Four estimates tested against bounds for the quantum Blume–Capel model on an open chain of three sites

The bonds ⟨ij⟩ are 1–2, 2–3. For spins 1, H = Σ J SᵢᶻSⱼᶻ + Σ D (Sᵢᶻ)² − Σ h Sᵢˣ. On which side of the lowest eigenvalue E₀ do the usual estimates from three moments of a state φ fall?
  (a) J = −1; D = 3; h = 4; φ is built from a configuration of lowest energy
  (b) J = −1; D = −1; h = 2; φ is built from a configuration of lowest energy

Bounds are rounded outwards (lower ones down, upper ones up), while estimates and Ritz values are rounded to the nearest. Percentages come from the rounded numbers as printed.

(a) To avoid roots, write each coefficient as ψ times √2 for every site with Sᶻ = 0. No off-diagonal element is positive, so by Perron–Frobenius some ground state is nonnegative and has every symmetry. Up to the site permutation (1 3), and flipping all spins, the amplitudes (with their weights) are ψ₁ on ↑↑↑ (2), ψ₂ on ↑↑0 (8), ψ₃ on ↑↑↓ (4), ψ₄ on ↑0↑ (4), ψ₅ on ↑00 (16), ψ₆ on ↑0↓ (4), ψ₇ on ↑↓↑ (2), ψ₈ on ↑↓0 (8), ψ₉ on 0↑0 (8), ψ₁₀ on 000 (8). The weight w counts the configurations that share an amplitude, times 2 for each site with Sᶻ = 0. H is symmetric for the squared norm Σ wψ², and ⟨H⟩ = Σ wψ(Hψ)/Σ wψ². On the amplitudes, H acts as
  (Hψ)₁ = 7ψ₁ − 8ψ₂ − 4ψ₄
  (Hψ)₂ = −2ψ₁ + 5ψ₂ − 2ψ₃ − 4ψ₅ − 4ψ₉
  (Hψ)₃ = −4ψ₂ + 9ψ₃ − 4ψ₆ − 4ψ₈
  (Hψ)₄ = −2ψ₁ + 6ψ₄ − 8ψ₅ − 2ψ₇
  (Hψ)₅ = −2ψ₂ − 2ψ₄ + 3ψ₅ − 2ψ₆ − 2ψ₈ − 4ψ₁₀
  (Hψ)₆ = −4ψ₃ − 8ψ₅ + 6ψ₆
  (Hψ)₇ = −4ψ₄ + 11ψ₇ − 8ψ₈
  (Hψ)₈ = −2ψ₃ − 4ψ₅ − 2ψ₇ + 7ψ₈ − 4ψ₉
  (Hψ)₉ = −4ψ₂ − 4ψ₈ + 3ψ₉ − 4ψ₁₀
  (Hψ)₁₀ = −8ψ₅ − 4ψ₉

φ = (0, 0, 0, 0, 0, 0, 0, 0, 0, 1) has Hφ = (0, 0, 0, 0, −4, 0, 0, 0, −4, 0) and H²φ = (0, 32, 0, 32, −12, 32, 0, 32, −12, 48). Its means of H, H² and H³ are 0/8, 384/8, 1152/8, so its energy is η = 0, with variance σ² = 48 and third central moment κ = 144. In the span of φ and Hφ, the Ritz values are η + y ± √(y² + σ²) with y = κ/(2σ²), here 3/2 ± √(9/4 + 48) ≈ −5.589, 8.589, and φ's squared overlap with the lower state is p = [1 + y/√(y² + σ²)]/2 ≈ 0.606.

For any positive ψ, the lowest level is a weighted average of the entry-by-entry ratios Hψ/ψ, as the overlap of ψ with that nonnegative ground state shows. So the least ratio is a lower bound (Barta), while ⟨H⟩ is an upper bound. ψ = (23, 30, 19, 28, 39, 27, 17, 25, 39, 56) gives Hψ = (−191, −246, −157, −224, −327, −226, −125, −209, −327, −468), with ratios of about −8.30, −8.2, −8.26, −8, −8.38, −8.37, −7.35, −8.36, −8.38, −8.36. The least gives E₀ ≥ −109/13 ≥ −8.3847, and ⟨H⟩ = (−8786 − 59040 − 11932 − 25088 − 204048 − 24408 − 4250 − 41800 − 102024 − 209664)/(1058 + 7200 + 1444 + 3136 + 24336 + 2916 + 578 + 5000 + 12168 + 25088) ≤ −8.3334.

Hence −8.3847 ≤ E₀ ≤ −8.3334, a gap of 0.62% of the trial energy's depth below the best unsymmetrized configuration (at 0). Numerically (uncertified) E₀ ≈ −8.3344, so the lower bound has 98% of the slack.

Set against that enclosure, the estimates from φ (with the Ritz values and p unrounded) are
  Weinstein, η − σ: −6.928, above E₀
  Temple, η − σ²/(β − η) with the upper Ritz value for β: −5.589, above E₀
  Davidson, which multiplies the lower Ritz value's gain on η by 2 − p: −7.792, above E₀
  connected moments, η − σ⁴/κ: −16.000, below E₀
Temple's formula has returned the lower Ritz value, an upper bound: it needs a β that is at most the second level. Weinstein's interval η ± σ always holds some level, but here not the lowest.

(b) Now
  (Hψ)₁ = −5ψ₁ − 4ψ₂ − 2ψ₄
  (Hψ)₂ = −ψ₁ − 3ψ₂ − ψ₃ − 2ψ₅ − 2ψ₉
  (Hψ)₃ = −2ψ₂ − 3ψ₃ − 2ψ₆ − 2ψ₈
  (Hψ)₄ = −ψ₁ − 2ψ₄ − 4ψ₅ − ψ₇
  (Hψ)₅ = −ψ₂ − ψ₄ − ψ₅ − ψ₆ − ψ₈ − 2ψ₁₀
  (Hψ)₆ = −2ψ₃ − 4ψ₅ − 2ψ₆
  (Hψ)₇ = −2ψ₄ − ψ₇ − 4ψ₈
  (Hψ)₈ = −ψ₃ − 2ψ₅ − ψ₇ − ψ₈ − 2ψ₉
  (Hψ)₉ = −2ψ₂ − 2ψ₈ − ψ₉ − 2ψ₁₀
  (Hψ)₁₀ = −4ψ₅ − 2ψ₉

φ = (1, 0, 0, 0, 0, 0, 0, 0, 0, 0) has Hφ = (−5, −1, 0, −1, 0, 0, 0, 0, 0, 0) and H²φ = (31, 8, 2, 7, 2, 0, 2, 0, 2, 0). Its means of H, H² and H³ are −10/2, 62/2, −402/2, so η = −5, with σ² = 6 and κ = 14. The Ritz values are −23/6 ± √(49/36 + 6) ≈ −6.546, −1.120, and p ≈ 0.715.

ψ = (59, 32, 29, 25, 18, 22, 17, 17, 18, 14) gives Hψ = (−473, −256, −229, −198, −142, −174, −135, −135, −144, −108), with ratios of about −8.02, −8, −7.90, −7.92, −7.89, −7.91, −7.94, −7.94, −8, −7.71. The least gives E₀ ≥ −473/59 ≥ −8.0170, and ⟨H⟩ = (−55814 − 65536 − 26564 − 19800 − 40896 − 15312 − 4590 − 18360 − 20736 − 12096)/(6962 + 8192 + 3364 + 2500 + 5184 + 1936 + 578 + 2312 + 2592 + 1568) ≤ −7.9488.

Hence −8.0170 ≤ E₀ ≤ −7.9488, a gap of 2.3% of the trial energy's depth below the best unsymmetrized configuration (at −5). Numerically E₀ ≈ −7.9503, so the lower bound has 98% of the slack.

Set against that enclosure, the estimates from φ (with the Ritz values and p unrounded) are
  Weinstein: −7.449, above E₀
  Temple: −6.546, above E₀
  Davidson: −6.987, above E₀
  connected moments: −7.571, above E₀